N-representability conditions along a potential curve: starting from 5 electrons in 6 orbitals of the radical B=[C]S with its B–C bond stretched to 2.35 Å

We compare three geometries.
A. The radical CH₂BS (SMILES B=[C]S), with its B–C bond stretched from 1.35 to 2.35 Å. It lies in the xy plane. Bond lengths in Å: C–S 1.66.
B. The radical CH₂BS, with its B–C bond stretched from 1.35 to 2.80 Å. It lies in the xy plane. Bond lengths in Å: C–S 1.66.
C. The radical CH₂BS, with its B–C bond stretched from 1.35 to 3.45 Å. It lies in the xy plane. Bond lengths in Å: C–S 1.66.

We keep 5 electrons in 6 localized ROHF/cc-pVDZ orbitals of the doublet, and freeze the other 24. Filled in the mean field: 1 = σ(B–C), 2 = sp(C). Half filled: 3 = pz(B). Empty: 4 = p(B), 5 = πz*(C–S), 6 = σ*(B–C). At C, 2 = p(C) and 4 = px(B).

H = Σ h_pq E_pq + ½ Σ (pq|rs)(E_pq E_rs − δ_qr E_ps), where E_pq = a_p†a_q + b_p†b_q, and a and b annihilate up and down electrons. Our bounds are for this finite model, defined by these rounded integrals, with h_pq = h_qp, (pq|rs) = (qp|rs) = (rs|pq) and all others zero. Repulsion integrals under 8 were replaced by their mean field. All energies are in millihartree. H leaves out the nuclear repulsion and the frozen electrons' energy, which change with the geometry, so only the gaps can be compared between geometries. Each integral is given at A/B/C.
h11 = −2147/−2041/−2015, h22 = −1843/−1824/−1746, h33 = −1317/−1188/−1072, h44 = −1338/−1204/−1080, h55 = −1760/−1744/−1712, h66 = −1696/−1586/−1451, h12 = −114/−135/−18, h16 = 203/211/232, h24 = −90/−68/−41, h26 = 17/19/0, h35 = −73/−41/−3, h46 = 13/20/−1
(11|11) = 508/471/454, (11|22) = 417/415/437, (11|33) = 293/244/206, (11|44) = 304/250/208, (11|55) = 439/443/453, (11|66) = 464/395/337, (22|22) = 517/542/518, (22|33) = 209/180/143, (22|44) = 231/190/146, (22|55) = 469/481/480, (22|66) = 360/322/272, (33|33) = 449/466/476, (33|44) = 409/422/428, (33|55) = 205/172/142, (33|66) = 379/365/359, (44|44) = 462/475/479, (44|55) = 218/178/144, (44|66) = 392/373/363, (55|55) = 543/552/554, (55|66) = 369/327/280, (66|66) = 514/464/429
(12|12) = 51/52/74, (13|13) = 17/11/8, (14|14) = 15/11/8, (15|15) = 56/64/75, (16|16) = 127/113/101, (24|24) = 26/9/0, (25|25) = 28/31/24, (26|26) = 19/15/14, (34|34) = 23/24/24, (35|35) = 9/0/0, (36|36) = 29/27/26, (46|46) = 33/29/27, (56|56) = 24/20/17
(11|16) = −82/−97/−104, (11|24) = 29/23/15, (11|35) = 16/8/0, (22|12) = 33/39/0, (22|16) = −106/−104/−115, (22|24) = 69/45/24, (22|26) = −17/−19/0, (22|35) = 26/12/0, (22|46) = −9/−9/0, (33|12) = 8/11/0, (33|16) = 78/81/82, (33|24) = −36/−23/−13, (33|35) = −35/−18/0, (44|12) = 9/12/0, (44|16) = 75/81/82, (44|24) = −41/−27/−15, (44|35) = −29/−15/0, (55|12) = 12/13/0, (55|16) = −127/−125/−127, (55|24) = 63/40/22, (55|26) = −9/−12/0, (55|35) = 34/15/0, (66|12) = 12/15/0, (66|16) = 0/14/28, (66|26) = −8/−9/0
(12|26) = −23/−21/−26, (12|46) = −17/−9/0, (13|15) = 11/0/0, (13|36) = 20/16/13, (13|56) = −9/0/0, (14|26) = −9/0/0, (14|46) = 18/16/14, (15|25) = 15/19/0, (15|56) = −34/−32/−32, (16|24) = −42/−23/−12, (16|35) = −24/−10/0, (24|35) = 11/0/0, (25|56) = −9/−9/0

We want one set of conditions that bounds the energy E of the lowest doublet well at all three geometries. Which are needed where? The variational 2-RDM (two-electron reduced density matrix) lower bound, or bootstrap, is a semidefinite program. Its unknowns are the one- and two-body moments (expectation values), and it minimizes ⟨H⟩ under conditions that the true state meets. The moments that it finds, the minimizer, need not be those of any state. They can be taken real, and averaged over spin rotations and the changes of orbitals' signs that leave H unchanged. For an open shell, averaging over rotations makes the program smaller but the bound weaker. We start with the sum rules ⟨N⟩ = 5, ⟨E_pq N⟩ = 5⟨E_pq⟩ and ⟨S²⟩ = ¾, and with ⟨O†O⟩ ≥ 0 for every O that removes two electrons (the P condition), adds two (Q) or moves one (G). At each step we try further conditions, going on to larger ones, up to a limit, if none gains much. We shortlist them by their results, and from that list keep the cheapest that lowers the largest gap at least two thirds as much as the best.

For orbital 1, say, α1 = a1†a1, β1 = b1†b1, α1′ = 1 − α1, n1 = E11, m1 = 2 − n1, q1 = n1 − 1, S1 is its spin, and z1, s1 and d1 project on zero, single and double occupation. Numbers are computed in floating point unless they are called proved. Proved bounds are rounded outwards. Unproved energies and gains can be off by 1 in their last digit, as we round them so that they add up. Working uses the printed numbers, an expectation value given without working uses the unrounded moments, and a 0 may be a small number rounded.

The upper bounds come from trial states. Their main configurations are given as the number of electrons in each orbital, with their weights rounded down.
At A, the lowest doublet eigenvector is at −5771.390, with 221000 48.7%, 210110 29.1%, 220010 9.0%, 211100 4.9%, 110111 1.6%, 120011 1.0%.
At B, the lowest doublet eigenvector is at −5554.333, with 211010 82.0%, 111011 7.1%, 121010 4.4%, 212000 2.8%, 011012 2.5%, 122000 0.21%.
At C, the lowest doublet eigenvector is at −5373.281, with 210110 87.5%, 110111 8.4%, 010112 2.4%, 220010 0.92%, 120110 0.24%, 120011 0.08%.

Step 1. P, Q and G leave gaps of 23.494, 24.612 and 37.449.

We look at A. We show a few of the moments, rounded, in units of 10⁻³. We mostly pick ones that differ a lot from the trial state's, or that a test below depends on.
moment | meaning | trial state | minimizer
q3 | excess electrons in pz(B) | −431 | −288
n5n6 | electrons in πz*(C–S) times electrons in σ*(B–C) | 51 | 123
S2·S3 | spin correlation of sp(C) and pz(B) | 2 | −68
S3·S5 | spin correlation of pz(B) and πz*(C–S) | 0 | −58
E51² | a pair from σ(B–C) to πz*(C–S) | −56 | −174
E61² | a pair from σ(B–C) to σ*(B–C) | −253 | −301
E65² | a pair from πz*(C–S) to σ*(B–C) | 8 | 35
Against the trial state, the minimizer changes the terms of H that move no electrons by −0.93. Among the others, it saves most on moving a pair from σ(B–C) to πz*(C–S) (−6.60), then a pair from σ(B–C) to σ*(B–C) (−6.17), then an electron from σ(B–C) to σ*(B–C) (−5.68).

To find the numbered tests, we scan thousands of simple inequalities at the minimizer, and pick a few that it breaks, favouring short ones with a large estimated gain.

(1) An orbital that is empty or doubly occupied acts as a spin ½ (Anderson's pseudospin), which adding a pair flips. W = ¼[(n5 − 1)(n6 − 1) + (E56² + E65²)] is a product of the pseudospins of πz*(C–S) and σ*(B–C). It is ¼ or −¾ if neither is singly occupied, and otherwise 0. So W ≤ ¼(1 − s5).
⟨¼(1 − s5) − W⟩ = ⟨¼ n6 + ½ d5 − ¼ n5n6 − ½ E65²⟩ = ¼(100) + ½(15) − ¼(123) − ½(35) = −15.75, which is impossible. The trial state gives 6.1.

We look at B.
moment | meaning | trial state | minimizer
n4 | electrons in p(B) | 3 | 342
q5 | excess electrons in πz*(C–S) | −32 | −349
S2·S4 | spin correlation of sp(C) and p(B) | −1 | −190
E42 | an electron from sp(C) to p(B) | 15 | −123
E65² | a pair from πz*(C–S) to σ*(B–C) | −1 | 32
Against the trial state, the minimizer changes the terms of H that move no electrons by +5.33. Among the others, it saves most on moving an electron from sp(C) to p(B) (−15.90), then a pair from σ(B–C) to πz*(C–S) (−10.20), then a pair from σ(B–C) to σ*(B–C) (−6.78).

Erdahl's T1 condition is ⟨O†O + OO†⟩ ≥ 0 for any sum O of products of three annihilators. The three-body terms cancel.
(2) This tests the amplitude for moving an electron from σ(B–C) to sp(C) with the T1 operators u = a1a5b5, v = a1a6b6 and w = a2a6b6, writing (u,v) for ⟨u†v + vu†⟩.
(u,u) = ⟨α1α5β5 + α1′α5′β5′⟩ = ⟨½ + ½ q5 − ½ s5 − ½ m1q5⟩ = 500 + ½(−349) − ½(628) − ½(59) = −18, which is already impossible
(v,v) = ⟨α1α6β6 + α1′α6′β6′⟩ = ⟨½ m1 + d6 − ½ m1n6⟩ = ½(166) + 38 − ½(242) = 0
(w,w) = ⟨α2α6β6 + α2′α6′β6′⟩ = ⟨½ − ½ q2 − ½ n6 + d6 + ½ q2n6⟩ = 500 − ½(249) − ½(178) + 38 + ½(19) = 334
(u,v) = ⟨a6†b6†b5a5⟩ = ⟨½ E65²⟩ = ½(32) = 16
(u,w) = 0
(v,w) = ⟨−a2†a1 + a2†a1α6 + a2†a1β6⟩ = ⟨−½ E21 + ½ E21n6⟩ = −½(160) + ½(−7) = −83.5
For O = 4u − 4v − w, (O,O) = 16(−18) + 16(0) + 334 − 32(16) − 8(0) + 8(−83.5) = −1134, which is impossible. The trial state gives 127.

We look at C.
moment | meaning | trial state | minimizer
m1 | holes in σ(B–C) | 138 | 82
q5 | excess electrons in πz*(C–S) | −1 | −604
s5 | πz*(C–S) singly occupied | 999 | 336
q2q5 | excess electrons in p(C) times excess electrons in πz*(C–S) | 0 | −250
E51² | a pair from σ(B–C) to πz*(C–S) | 0 | −213
Against the trial state, the minimizer changes the terms of H that move no electrons by −35.50. Among the others, it saves most on moving a pair from σ(B–C) to πz*(C–S) (−15.95), then two electrons from πz*(C–S) to σ(B–C) and σ*(B–C) (−7.10).

(3) X = m1 − q2 − q5, or 4 less the electrons in σ(B–C), p(C) and πz*(C–S), takes integer values, so X² ≥ X.
⟨X⟩ = ⟨m1 − q2 − q5⟩ = 82 − 155 − (−604) = 531
⟨X²⟩ = ⟨2 + m1 + 2 z1 − s2 − s5 − 2 m1q2 − 2 m1q5 + 2 q2q5⟩ = 2000 + 82 + 2(35) − 838 − 336 − 2(10) − 2(42) + 2(−250) = 374
⟨½X(X − 1)⟩ = ½(374) − ½(531) = −78.5, which is impossible. The trial state gives 34. Mixing in 78.5/112.5 ≈ 70% of the trial state would repair it, so alone it can close at most that much of the gap.

(4) An odd number of electrons in σ(B–C) and πz*(C–S) leaves a net spin. With Y = m1 − 2 q2 − q5 and T = S1 + S5, Y + 2Tz is odd, so its square is at least 1, and averaging over rotations gives 3Y² + 4T² ≥ 3.
⟨Y²⟩ = ⟨5 + m1 + 2 z1 − 4 s2 − s5 − 4 m1q2 − 2 m1q5 + 4 q2q5⟩ = 5000 + 82 + 2(35) − 4(838) − 336 − 4(10) − 2(42) + 4(−250) = 340
⟨T²⟩ = ⟨¾ s1 + ¾ s5 + 2 S1·S5⟩ = ¾(12) + ¾(336) + 2(−13) = 235
⟨3Y² + 4T² − 3⟩ = 3(340) + 4(235) − 3000 = −1040, which is impossible. The trial state gives 1031. So alone it can close at most 1040/2071 ≈ 50% of the gap.

T2 is like T1, but for products of a creator followed by two annihilators. T2′ extends T2 by letting each of its two squares add its own single annihilators, on any of the same orbitals, to O. Braces limit O to some orbitals. Three sets in braces give the orbitals for each of O's three factors. Doublet or quartet limits O to that spin. We can ask that a few orbitals have a positive reduced density matrix, with only the electron numbers and spins that the other orbitals can complete. Its higher moments are new unknowns, shared with any other condition on those orbitals.
A condition's cost is its number of Lagrange multipliers: one for an equation or inequality, and r(r + 1)/2 for each spin block with r rows, which makes 2034 for P, Q and G. Its gain is the rise in the bound when we add it and solve again.
To search for good orbitals for a type of condition, we estimate the gains of many choices at one geometry, solve with up to three of the most promising, and list the best at that geometry. Other candidates may just take the orbitals of a numbered test. In all we solve with 18 conditions, and list 11.
condition | cost | gain at A | gain at B | gain at C | largest gap
(3) alone | 1 | 0.000 | 0.066 | 5.825 | 31.624
(4) alone | 1 | 0.000 | 0.000 | 3.643 | 33.806
(2) with any coefficients | 6 | 1.185 | 1.611 | 0.352 | 37.097
quartet T1 on {1,2,5,6} | 10 | 0.093 | 0.137 | 0.094 | 37.355
density matrix of {5,6} | 15 | 0.447 | 0.199 | 0.000 | 37.449
T1 on {2}{5}{1,2,6} | 18 | 0.000 | 0.364 | 4.919 | 32.530
(3) for every choice of orbitals | 20 | 0.000 | 0.066 | 5.825 | 31.624
(1) for every choice of orbitals | 30 | 0.447 | 0.199 | 0.041 | 37.408
T2′ on {4}†{2}{5} | 37 | 0.000 | 0.001 | 0.423 | 37.026
density matrix of {2,4,5} | 104 | 0.872 | 0.684 | 6.380 | 31.069
T2 on {1,2}†{1,2}{1,6} | 126 | 1.265 | 1.247 | 0.604 | 36.845
We keep (3) alone, and the gaps become 23.494, 24.546 and 31.624.

Step 2. The largest gap is at C.
moment | meaning | trial state | minimizer
q5 | excess electrons in πz*(C–S) | −1 | −558
s5 | πz*(C–S) singly occupied | 999 | 370
z1 | σ(B–C) empty | 25 | 48
S2·S5 | spin correlation of p(C) and πz*(C–S) | 245 | 100
E51² | a pair from σ(B–C) to πz*(C–S) | 0 | −255

(5) The spin of p(C) can couple to πz*(C–S) only while that holds one electron, and S2·S5 is −¾ in a singlet and ¼ in a triplet. So S2·S5 ≤ ¼ s5.
⟨¼ s5 − S2·S5⟩ = ¼(370) − 100 = −7.5, which is impossible. The trial state gives 4.4.

(6) The spin of σ(B–C) can't pair fully with px(B), πz*(C–S) and σ*(B–C) at once. They have spin j ≤ 3/2, and its product with a spin ½ is at least −(j + 1)/2. So S1·(S4 + S5 + S6) ≥ −(5/4) s1.
⟨(5/4) s1 + S1·S4 + S1·S5 + S1·S6⟩ = (5/4)(16) + (−21) + (−15) + (−24) = −40, which is impossible. The trial state gives 75. So alone it can close at most 40/115 ≈ 35% of the gap.

We solve with 28 conditions, and list 11. From a long list like this one we also drop some at random, but never the best of all at that geometry.
condition | cost | gain at A | gain at B | gain at C | largest gap
(6) alone | 1 | 0.000 | 0.000 | 0.762 | 30.862
density matrix of {2,5} | 15 | 0.000 | 0.000 | 0.848 | 30.776
(5) for every choice of orbitals | 30 | 0.000 | 0.000 | 0.219 | 31.405
T1 on {5}{1,2}{2,6} | 34 | 0.096 | 0.738 | 2.564 | 29.060
T2′ on {1,6}†{1}{4,6} | 115 | 0.004 | 0.000 | 1.557 | 30.067
T2 on {1,2}†{1,2}{1,6} | 126 | 1.265 | 1.235 | 0.961 | 30.663
quartet T1 | 210 | 0.443 | 0.561 | 0.775 | 30.849
T1 on {1,2,5,6} | 220 | 2.936 | 4.339 | 4.097 | 27.527
T2 on {1,6}†{1,2}{1,4,6} | 308 | 1.423 | 1.315 | 3.940 | 27.684
density matrices of {1,2,6}, {1,4,6} and {1,5,6} | 312 | 4.822 | 8.101 | 10.173 | 21.451
T2 on {1,2,6}†{1,2}{1,4,6} | 681 | 2.573 | 3.198 | 5.088 | 26.536
We keep the density matrices of {1,2,6}, {1,4,6} and {1,5,6}, and the gaps become 18.672, 16.445 and 21.451.

Step 3. The largest gap is at C.
moment | meaning | trial state | minimizer
q5 | excess electrons in πz*(C–S) | −1 | −552
s5 | πz*(C–S) singly occupied | 999 | 415
q2q5 | excess electrons in p(C) times excess electrons in πz*(C–S) | 0 | −159
S2·S5 | spin correlation of p(C) and πz*(C–S) | 245 | 103
E51² | a pair from σ(B–C) to πz*(C–S) | 0 | −160

(7) This tests the amplitude for moving an electron from p(C) to px(B) with the T1 operators u = a2b2a5 and v = b2a4a5.
(u,u) = ⟨α2β2α5 + α2′β2′α5′⟩ = ⟨½ − ½ s2 + ½ q2q5⟩ = 500 − ½(863) + ½(−159) = −11, which is already impossible
(v,v) = ⟨β2α4α5 + β2′α4′α5′⟩ = ⟨¼ + ¼ q2q4 + ¼ q2q5 + ¼ q4q5 − ⅓ S2·S4 − ⅓ S2·S5 + ⅓ S4·S5⟩ = 250 + ¼(−128) + ¼(−159) + ¼(184) − ⅓(−526) − ⅓(103) + ⅓(−241) ≈ 285
(u,v) = ⟨a4†a2 − a4†a2β2 − a4†a2α5⟩ = ⟨−⅙ E42 + ½ E42m2 − ⅙ E42q5 + ⅙ E52E45⟩ = −⅙(−237) + ½(76) − ⅙(95) + ⅙(137) = 84.5
For O = 5u − v, (O,O) = 25(−11) + 285 − 10(84.5) = −835, which is impossible. The trial state gives 115.

(8) An odd number of electrons in p(C), pz(B), px(B) and πz*(C–S) leaves a net spin. With Y = q2 − n3 − q4 + q5 and T = S2 + S3 + S4 + S5, Y + 2Tz is odd, so 3Y² + 4T² ≥ 3.
⟨Y²⟩ = ⟨3 + n3 − s2 + 2 d3 − s4 − s5 − 2 q2n3 − 2 q2q4 + 2 q2q5 + 2 n3q4 − 2 n3q5 − 2 q4q5⟩ = 3000 + 106 − 863 + 2(2) − 795 − 415 − 2(40) − 2(−128) + 2(−159) + 2(−106) − 2(−71) − 2(184) = 457
⟨T²⟩ = ⟨¾ s2 + ¾ s3 + ¾ s4 + ¾ s5 + 2 S2·S3 + 2 S2·S4 + 2 S2·S5 + 2 S3·S4 + 2 S3·S5 + 2 S4·S5⟩ = ¾(863) + ¾(102) + ¾(795) + ¾(415) + 2(−45) + 2(−526) + 2(103) + 2(0) + 2(−27) + 2(−241) ≈ 159
⟨3Y² + 4T² − 3⟩ = 3(457) + 4(159) − 3000 = −993, which is impossible. The trial state gives 439. So alone it can close at most 993/1432 ≈ 69% of the gap.

We solve with 27 conditions, and list 12.
condition | cost | gain at A | gain at B | gain at C | largest gap
(8) alone | 1 | 0.000 | 0.000 | 1.017 | 20.434
(7) with any coefficients | 3 | 0.000 | 0.000 | 1.700 | 19.751
density matrix of {2,3,4} | 104 | 1.983 | 0.193 | 0.032 | 21.419
density matrix of {2,3,5} | 104 | 0.753 | 0.623 | 0.498 | 20.953
density matrix of {2,4,5} | 104 | 1.113 | 0.181 | 2.875 | 18.576
(7) for every choice of orbitals | 120 | 0.000 | 0.000 | 1.568 | 19.883
quartet T1 | 210 | 0.275 | 0.375 | 0.028 | 21.423
T2′ on {1,4,6}†{2,4}{2,5} | 541 | 0.001 | 0.033 | 1.008 | 20.443
density matrix of {2,4,5,6} | 846 | 2.872 | 0.898 | 4.434 | 17.017
density matrices of {2,3,4,5} and {2,4,5,6} | 1692 | 4.732 | 3.186 | 5.266 | 16.185
all of T1 | 2695 | 5.249 | 3.807 | 3.743 | 17.708
T2′ on {1,2,4,5,6} | 10455 | 7.411 | 6.180 | 3.956 | 17.495
We keep the density matrix of {2,4,5,6}, and the gaps become 15.800, 15.547 and 17.017.

Step 4. The largest gap is at C.
moment | meaning | trial state | minimizer
n6 | electrons in σ*(B–C) | 137 | 671
q5 | excess electrons in πz*(C–S) | −1 | −556
s5 | πz*(C–S) singly occupied | 999 | 406
E61 | an electron from σ(B–C) to σ*(B–C) | 156 | −64
E51² | a pair from σ(B–C) to πz*(C–S) | 0 | −171

We solve with 6 conditions, and list 4.
condition | cost | gain at A | gain at B | gain at C | largest gap
quartet T1 | 210 | 0.536 | 0.261 | 0.015 | 17.002
density matrix of {1,2,5,6} | 846 | 3.565 | 5.808 | 12.237 | 12.235
all of T1 | 2695 | 3.718 | 3.517 | 1.055 | 15.962
T2 on {1,2,4,5,6}†{1,2}{2,4,5,6} | 3480 | 1.009 | 0.651 | 0.167 | 16.850
We keep the density matrix of {1,2,5,6}, and the gaps become 12.235, 9.739 and 4.780.

In one more step we find no promising test that differs much from the earlier ones. We solve with 6 conditions, but the one that we would keep lowers the largest gap by only 12%. We stop without it.

The non-parallelity error, the largest gap less the smallest, has gone from 13.955 to 7.455. For comparison, P, Q and G would leave 14.624, 16.421 and 28.205 with all of T1 at a cost of 2695, or 4.662, 4.683 and 24.212 with all of T2′ at a cost of 30201.

For the member of the multiplet with Sz = S, which S₊ annihilates, instead of the average over rotations, P, Q and G alone would cost 5772 and leave an energy gap of 15.160 at A, 16.590 at B and 29.112 at C.

For the conditions that we kept, the Lagrange multipliers write H as a constant plus terms with nonnegative expectation values (a sum-of-squares certificate, too long to print). Rounding them and the trial states, checking in exact arithmetic and rounding the result outwards proves −5783.625 ≤ E(A) ≤ −5771.389, −5564.072 ≤ E(B) ≤ −5554.332 and −5378.062 ≤ E(C) ≤ −5373.281.
Evaluating the certificate in the trial state shows where the remaining gap at A is, rounded so as to add up: 2.316 in P, 1.148 in Q, 6.292 in G, 0.106 in the density matrices of {1,2,6}, {1,4,6} and {1,5,6}, 1.045 in the density matrix of {2,4,5,6} and 1.328 in the density matrix of {1,2,5,6}. The other condition has under 0.001.